Certifying the spin gap of a nine-site piece of the triangular lattice in the attractive Hubbard model

The sites, with one orbital each, lie on a triangular grid:

 1   2   3   4   5
   6   7       8
     9

The 13 nearest-neighbour bonds are 1–2–3–4–5, 6–7, 1–6, 2–6, 2–7, 3–7, 4–8, 5–8, 6–9 and 7–9. The Hamiltonian is H = −t Σ hᵢⱼ + U Σ nᵢ↑nᵢ↓, where hᵢⱼ = Σσ (c†ᵢσ cⱼσ + h.c.) hops along a bond. Here t = 1 and U = −2, so energies are in units of t.

For nine electrons in this finite lattice model, E(S) is the lowest energy with total spin S. Which spin lies lowest, and by how much?

Bounds are rounded outwards (lower ones down, upper ones up). Gaps and percentages come from the rounded numbers.

The one-electron levels are −3.279, −2.129, −0.688, −0.618, 0.769, 1, 1.423, 1.618 and 1.904, so nine free electrons leave an open shell, with one in the orbital at 0.769. Site by site, the frontier orbital is (0.31, −0.35, 0.20, 0.55, −0.31, 0.12, −0.35, −0.31, 0.31) at 0.769. The table has the first four of the five possible spins.

S | multiplets | free electrons | E(S) ≤ (numerical eigenvector)
1/2 | 8,820 | −12.66 | −17.733
3/2 | 5,760 | −11.04 | −15.429
5/2 | 1,215 | −8.93 | −12.247
7/2 | 80 | −5.18 | −7.018

The trial states suggest Δ = E(3/2) − E(1/2) ≈ 2.304, but a positive lower bound on Δ needs a lower bound on E(3/2) above −17.733. We minimize ⟨H⟩ over moments for which ⟨A†B⟩ is a positive semidefinite matrix, and verify the dual solution in interval arithmetic. The sector enters as ⟨A†Z⟩ = 0 for Z = Σnᵢ − 9 and the total Sᶻ − S and S⁺, which annihilate a multiplet's top state. Moments are averaged over the four permutations of the sites that preserve H. Rung 0 draws A and B from 1, cᵢσ, nᵢ, nᵢ↑nᵢ↓, cᵢ↑cᵢ↓ and the spins Sᵢ, and each later rung adds a family, all together with adjoints, spin-rotated images and i ↔ j.

rung | added | moments | seconds | E(1/2) ≥ | E(3/2) ≥ | Δ ≥ | Δ ≤
0 | – | 256 and 256 | 0.1 | −20.660 | −17.042 | 0.691 | 5.231
1 | nᵢ↓cᵢ↑ on the 9 sites | 364 and 364 | 0.2 | −18.169 | −15.946 | 1.787 | 2.740
2 | c†ⱼ↓cᵢ↑cᵢ↓ on the 13 bonds | 888 and 888 | 0.9 | −18.045 | −15.800 | 1.933 | 2.616
3 | nᵢcⱼ↑ on the 13 bonds | 1656 and 1656 | 4.5 | −17.846 | −15.582 | 2.151 | 2.417
4 | c†c and cc on all 36 pairs (the D, Q and G conditions) | 3114 and 3114 | 33 | −17.794 | −15.474 | 2.259 | 2.365
5 | c†ₖ↓cᵢ↑cᵢ↓ on the 10 pairs i, k two bonds apart | 3799 and 3799 | 48 | −17.775 | −15.461 | 2.272 | 2.346
6 | nᵢcₖ↑ on the 10 pairs i, k two bonds apart | 4417 and 4417 | 74 | −17.769 | −15.455 | 2.278 | 2.340

Rung 0 is the first to prove Δ > 0, and the last bracket is 2.7% as wide as the expected gap. For the other spins, rung 0 without the condition on S⁺ gives E(S) ≥ −12.930 for all S ≥ 5/2. So the ground state is a doublet, and these bounds put every other spin at least 2.278 higher. The differences of each rung's two lower bounds, 2.223, 2.245, 2.264, 2.320, 2.314 and 2.314 from rung 1 on, are only estimates. At rung 3, a rotation-invariant mixture with only ⟨S²⟩ ≥ 15/4 has 849 moments and gives E(3/2) ≥ −18.175, a loss of 2.593. Keeping Sᶻ = 3/2 but dropping the condition on S⁺ gives −15.582, with no loss at these digits.

Some uncertified moments at rung 6, beside the symmetry-averaged trial states', are:

moment | S = 1/2, optimum | S = 1/2, trial | S = 3/2, optimum | S = 3/2, trial
⟨Sᶻ₁⟩ | 0.057 | 0.058 | 0.185 | 0.190
⟨Sᶻ₂⟩ | 0.063 | 0.064 | 0.140 | 0.143
⟨Sᶻ₃⟩ | 0.046 | 0.046 | 0.071 | 0.059
⟨Sᶻ₄⟩ | 0.100 | 0.102 | 0.161 | 0.159
⟨Sᶻ₅⟩ | 0.046 | 0.045 | 0.273 | 0.274
⟨Sᶻ₆⟩ | 0.020 | 0.017 | 0.071 | 0.068
⟨h₁₂⟩ | 0.933 | 0.932 | 0.689 | 0.671
⟨h₁₆⟩ | 1.052 | 1.060 | 1.106 | 1.132
⟨h₂₃⟩ | 0.835 | 0.833 | 0.820 | 0.826
⟨h₂₆⟩ | 0.670 | 0.671 | 0.583 | 0.576
⟨h₂₇⟩ | 0.825 | 0.836 | 0.946 | 0.967
⟨h₃₄⟩ | 1.106 | 1.109 | 1.117 | 1.138
⟨h₄₅⟩ | 0.865 | 0.867 | 0.746 | 0.740
⟨h₅₈⟩ | 1.453 | 1.473 | 0.706 | 0.704
electrons per orbital at 0.769 | 0.947 | 0.958 | 0.982 | 0.989
electrons per orbital at 1.000 | 0.074 | 0.059 | 0.984 | 1.000
electrons per orbital at 1.423 | 0.085 | 0.076 | 0.070 | 0.052
electrons per orbital at 1.618 | 0.053 | 0.047 | 0.033 | 0.023
electrons per orbital at 1.904 | 0.037 | 0.035 | 0.040 | 0.039

For other values of U the first rungs give these lower bounds on Δ.

U | E(1/2) ≤ | E(3/2) ≤ | difference | rung 1 | rung 2 | rung 3
−8 | −37.684 | −31.450 | 6.234 | 4.642 | 5.079 | 5.632
1 | −10.536 | −9.137 | 1.399 | 1.135 | 1.192 | 1.269
2 | −8.707 | −7.456 | 1.251 | 0.533 | 0.644 | 0.818
4 | −5.932 | −5.039 | 0.893 | −0.457 | −0.296 | 0.050
8 | −3.213 | −2.859 | 0.354 | −1.024 | −0.923 | −0.494
16 | −1.649 | −1.511 | 0.138 | −0.732 | −0.690 | −0.392